Slowest relaxation of a stirred mixture of 3 species

N particles react by
A + B ⇌ A + C, k = 2 forward, 1 back
2B ⇌ 2C, k = 8 forward, 2 back
at rates k·nn′/N, or k·n(n − 1)/N for like reactants. Bound the master equation's least nonzero decay rate Δ, over all compositions, as N → ∞.

All bounds are rounded outwards (lower ones down, upper ones up). The percentage width comes from the printed bounds.

Write dp/dt = −Hp/N. Detailed balance holds at A:B:C = 1:1:2, so H is similar to a sum of positive terms hᵢⱼ, one for each pair of particles. It conserves n(B) + n(C). Two particles: H = [[2,−1], [−2,1]] on AB,AC; H = [[16,−4], [−16,4]] on BB,CC; and H = 0 on any other pair. So a pair term has norm 20.

Upper bounds. The fractions obey a′ = 0, b′ = −2ab + ac − 16b² + 4c², c′ = 2ab − ac + 16b² − 4c². Near an equilibrium, linear observables are eigenfunctions up to an error of order 1/√N, so each nonzero eigenvalue x of the linearized dynamics is at least Δ. Among the species present, its matrix is minus the Jacobian. For absent species it is instead minus the rate matrix of one such particle in that background, which counts as lost when a reaction leaves two of them. A search for equilibria with low x gave these examples. By composition A:B:C,
1:0:0 has [[0,0,0], [0,2,−1], [0,−2,1]], x²(x − 3) = 0, so Δ ≤ 3.
0:1:2 has [[0,0,0], [0,32,−16], [0,−32,16]]/3, x²(x − 16) = 0, so Δ ≤ 16.
6:1:2 has [[0,0,0], [0,44,−22], [0,−44,22]]/9, x²(3x − 22) = 0, so Δ ≤ 22/3.
1:1:2 has [[0,0,0], [0,34,−17], [0,−34,17]]/4, x²(4x − 51) = 0, so Δ ≤ 51/4.
1:2:4 has [[0,0,0], [0,66,−33], [0,−66,33]]/7, x²(7x − 99) = 0, so Δ ≤ 99/7.

Lower bounds. H² sums products of pair terms that coincide (≥ 0), share one particle (T) or are disjoint (R ≥ 0). If T + tR ≥ κH for n particles and some fixed t, averaging over the n-subsets of N particles gives T + tR(n − 3)/(N − 3) ≥ κH(N − 2)/(n − 2). For large N the left side is at most H², so Δ ≥ κ/(n − 2). For n = 3, κ is the least generalized eigenvalue away from the zero mode. On the classes of connected states on which H acts:
AAB,AAC: H = [[4,−2], [−4,2]], T = [[12,−6], [−12,6]], κ = 3
ABB,ABC,ACC: H = [[20,−1,−4], [−4,3,−2], [−16,−2,6]], T = [[136,−12,−22], [−48,8,4], [−88,4,18]], 7κ² − 59κ + 64 = 0, κ = (59 − √1689)/14
BBB,BCC: H = [[48,−4], [−48,4]], T = [[1536,−128], [−1536,128]], κ = 32
BBC,CCC: H = [[16,−12], [−16,12]], T = [[128,−96], [−128,96]], κ = 8
So Δ ≥ 1.27.
For n = 4, t = 1, κ is the least generalized eigenvalue away from the zero mode. On the classes of connected states on which H acts:
AAAB,AAAC: H = [[6,−3], [−6,3]], T + R = [[36,−18], [−36,18]], κ = 6
AABB,AABC,AACC: H = [[24,−2,−4], [−8,6,−4], [−16,−4,8]], T + R = [[312,−38,−40], [−152,50,−12], [−160,−12,52]], 4κ² − 77κ + 307 = 0, κ = (77 − 3√113)/8
ABBB,ABBC,ABCC,ACCC: H = [[54,−1,−4,0], [−6,21,−2,−12], [−48,−4,8,−3], [0,−16,−2,15]], T + R = [[2136,−56,−166,24], [−336,312,−4,−186], [−1992,−8,178,−12], [192,−248,−8,174]], 91κ³ − 5345κ² + 74474κ − 232192 = 0, κ = 4.407
BBBB,BBCC,CCCC: H = [[96,−4,0], [−96,20,−24], [0,−16,24]], T + R = [[7680,−384,96], [−9216,768,−576], [1536,−384,480]], κ² − 100κ + 1536 = 0, κ = 50 − 2√241
BBBC,BCCC: H = [[48,−12], [−48,12]], T + R = [[1920,−480], [−1920,480]], κ = 40
So Δ ≥ 2.20.

Lower bounds on Δ as n grows. Knabe's version uses only the n-particle gap ε and the pair term's norm, and the other columns are κ/(n − 2):
n | largest matrix | gap ε of H ≥ | Knabe (ε − 20)/(n − 2) | t = 0 | t = 1 | t = 100 | seconds
3 | 3 | 5.321 | none | 1.27 | 1.27 | 1.27 | 0.04
4 | 4 | 7.918 | none | 2.02 | 2.20 | 2.60 | 0.05
5 | 5 | 10.58 | none | 2.19 | 2.44 | 2.65 | 0.05
7 | 7 | 15.92 | none | 2.36 | 2.56 | 2.66 | 0.08
10 | 10 | 23.93 | 0.491 | 2.45 | 2.61 | 2.66 | 0.08
15 | 15 | 37.27 | 1.32 | 2.51 | 2.63 | 2.66 | 0.1
25 | 25 | 63.94 | 1.91 | 2.55 | 2.64 | 2.66 | 0.2

So 2.66 ≤ Δ ≤ 3, a width of 11% of the upper bound. A worst state (uncertified) at n = 25, t = 100 has mean composition 4:32:64%, against 100:0:0% for the best equilibrium above.